Ground state of 6 logarithmic charges on the interval (−1, 3) beside 3 fixed charges

6 classical unit charges move on the interval (−1, 3), with the pair energy −ln|x − x′|. Each also has the energy U(x) = −2 ln|x + 1| − 3 ln|x| − 2 ln|x − 3|, from a charge 2 fixed at −1, a charge 3 fixed at 0 and a charge 2 fixed at 3. Find the lowest energy E₀, and how many charges lie on each side of 0.

Bounds, including the cost of any other n, are rounded outwards (lower ones down, upper ones up). Gaps come from the printed bounds.

With the order fixed, and the number n of charges left of 0, every term is convex, so the energy lies above its tangent plane and a stationary point is that sector's minimum. Following Stieltjes, let y = Π(x − x_i). The force on x_i from the other mobile charges is y″/(2y′), and must equal U′ = −2/(x + 1) − 3/x − 2/(x − 3). So (x³ − 2x² − 3x)y″ + (14x² − 20x − 18)y′ vanishes at all 6 zeros of y, and is a multiple of y. The leading power fixes the factor as 114x + λ, with λ still free.

Moving 114xy to the left leaves a tridiagonal eigenvalue problem for λ:
1 ↦ −114x
x ↦ −100x² − 20x − 18
x² ↦ −84x³ − 44x² − 42x
x³ ↦ −66x⁴ − 72x³ − 72x²
x⁴ ↦ −46x⁵ − 104x⁴ − 108x³
x⁵ ↦ −24x⁶ − 140x⁵ − 150x⁴
x⁶ ↦ −180x⁶ − 198x⁵
The leading minors of λ minus this matrix, by the three-term recursion, are
λ
λ² + 20λ − 2052
λ³ + 64λ² − 5372λ − 90288
λ⁴ + 136λ³ − 6812λ² − 598032λ + 5909760
λ⁵ + 240λ⁴ + 204λ³ − 1762672λ² − 17993952λ + 1258187904
λ⁶ + 380λ⁵ + 26904λ⁴ − 2672512λ³ − 217765232λ² + 2865455424λ + 135368962560
λ⁷ + 560λ⁶ + 90552λ⁵ + 1029728λ⁴ − 699786800λ³ − 27956068992λ² + 736658198784λ + 18387504340992

The last has 7 real roots. Each gives a y with a different n, as isolating its zeros in interval arithmetic shows, so every sector is covered. Σx and E use the unrounded zeros.
λ | Σx | zeros | n | E, at least
−260.692 | −3.362 | −0.909, −0.794, −0.652, −0.494, −0.332, −0.18 | 6 | 28.5338
−190.67 | −0.445 | −0.892, −0.756, −0.59, −0.408, −0.227, 2.428 | 5 | 10.5566
−127.213 | 2.199 | −0.869, −0.706, −0.507, −0.293, 1.998, 2.576 | 4 | −2.7891
−69.955 | 4.585 | −0.837, −0.635, −0.388, 1.594, 2.2, 2.652 | 3 | −11.9784
−18.099 | 6.746 | −0.791, −0.524, 1.227, 1.82, 2.315, 2.7 | 2 | −17.3497
29.955 | 8.748 | −0.708, 0.911, 1.46, 1.96, 2.392, 2.733 | 1 | −19.102637
76.674 | 10.695 | 0.662, 1.142, 1.618, 2.063, 2.451, 2.759 | 0 | −17.2074
Each sector attains its E, so −19.102637 ≤ E₀ ≤ −19.102636, with n = 1. Any other n costs at least 1.7 more. For n = 1, y ≈ x⁶ − 8.748x⁵ + 28.02x⁴ − 36.98x³ + 8.864x² + 20.07x − 12.06.

Cluster bounds, for comparison. Averaging over all subsets of m charges, E is 30/(m(m − 1)) times the mean energy of a subset in the weaker field tU, with t = (m − 1)/5. The same equation gives a subset's minimum. The last column is the gap per pair, relative to the unit coupling.
m | t | best positions | minimum | factor | lower bound | gap
2 | 1/5 | −0.692, 2.418 | −1.77000 | 15 | −26.550 | 50%
3 | 2/5 | −0.701, 1.56, 2.592 | −4.71988 | 5 | −23.600 | 30%
4 | 3/5 | −0.705, 1.207, 2.039, 2.665 | −8.64311 | 5/2 | −21.608 | 17%
5 | 4/5 | −0.707, 1.023, 1.688, 2.263, 2.706 | −13.45164 | 3/2 | −20.178 | 7.2%